The best order of 6 unequal ions on a ring

6 classical particles move on a circle of radius 1: 4 of kind A (charge q = 1), 1 of kind B (charge q = 4) and 1 of kind C (charge q = 6). A pair at chord distance r adds qq′/r. Find the order in the ground state, and enclose its energy E₀.

Bounds, including the cost of other orders, are rounded outwards (lower ones down, upper ones up), and the closest rival's energy down and its slack up. Percentages come from the printed bounds.

Clusters first. Each pair is best off diametrically opposite, which gives AA 6 × 0.5, AB 4 × 2, AC 4 × 3, BC 1 × 12. So E₀ ≥ 35. The sum of a triple's three such pair energies has the minimum (certified as below) AAA 1.732 (×4), AAB 5.032 (×6), AAC 7.158 (×6), ABC 18.665 (×4). Each pair lies in 4 triples, and dividing the total by 4 gives E₀ ≥ 38.68. The 15 clusters of 4, divided by 6, give 41.62. The 6 clusters of 5, divided by 4, give 44.21.

In a fixed cyclic order a pair's angle θ stays between 0 and 2π, and with r = 2 sin(θ/2) its energy has a second derivative of at least (1/8)qq′. Under shifts δ with Σqδ = 0, the pairs' Taylor terms ½ × (1/8)qq′(δ − δ′)² add up to (7/8)Σqδ², as Σq = 14. So trial angles with net torques G (per radian) bound their whole order by E ≥ E_trial − Σ (2/7)G²/q. Take AABAAC at 0, 39, 103, 167, 207, 283 degrees. For each later particle, a row gives the distance, the pair energy and the torque on that particle, each calculated from the angles.
A₁ | 0.668, 1.4979, 2.115 | 1.565, 2.5556, 1.016 | 1.987, 0.5032, 0.029 | 1.945, 0.5142, −0.062 | 1.245, 4.8192, −3.029
A₂ | 1.06, 3.7742, 3.02 | 1.798, 0.5563, 0.136 | 1.989, 0.5028, 0.026 | 1.696, 3.5375, −1.105
B₃ | 1.06, 3.7742, 3.02 | 1.576, 2.538, 0.991 | 2, 12, 0
A₄ | 0.684, 1.4619, 2.008 | 1.696, 3.5375, 1.105
A₅ | 1.231, 4.8728, 3.118
particle | G | slack
A₁ | −0.069 | 0.0014
A₂ | 0.038 | 0.00041
B₃ | 0.025 | 4.5×10⁻⁵
A₄ | 0.072 | 0.0015
A₅ | −0.155 | 0.0069
C₆ | 0.089 | 0.00038
The rows' pair energies sum to 9.8901 + 8.3708 + 18.3122 + 4.9994 + 4.8728. The minimum for AABAAC is therefore in [46.434, 46.446].

trial for AABAAC | lower | upper | gap/E₀
equal spacing | 37 | 48 | 24%
equilibrium rounded to 5° | 46.27 | 46.48 | 0.45%
equilibrium rounded to 1° | 46.434 | 46.446 | 0.026%
equilibrium rounded to 0.1° | 46.444100 | 46.444113 | 2.8×10⁻⁵%
Measured from the final upper bound, the cluster bounds leave 25%, 17%, 10% and 4.8%.

The closest rival, AAABAC, taken at 0, 38, 75, 138, 205, 284, has the torques −0.001, −0.087, 0.039, −0.026, −0.023, 0.098, so it can't go below its energy less its slack, 46.5177 − 0.0033 = 46.5144. Certifying all 3 orders (up to rotation and reflection) at their equilibria, in interval arithmetic, took under 0.01 s.
rank | order | spacings, each to the nearest degree | E, at least
1 | AABAAC | 39, 64, 64, 39, 77, 77 | 46.444111
2 | AAABAC | 38, 37, 63, 67, 79, 76 | 46.5172
3 | AAAABC | 37, 36, 37, 63, 113, 75 | 46.804
The first equilibrium's energy is at most 46.444112. So 46.444111 ≤ E₀ ≤ 46.444112, and the ground state is AABAAC. Any inequivalent order costs at least 0.073 more, about 0.16% of E₀.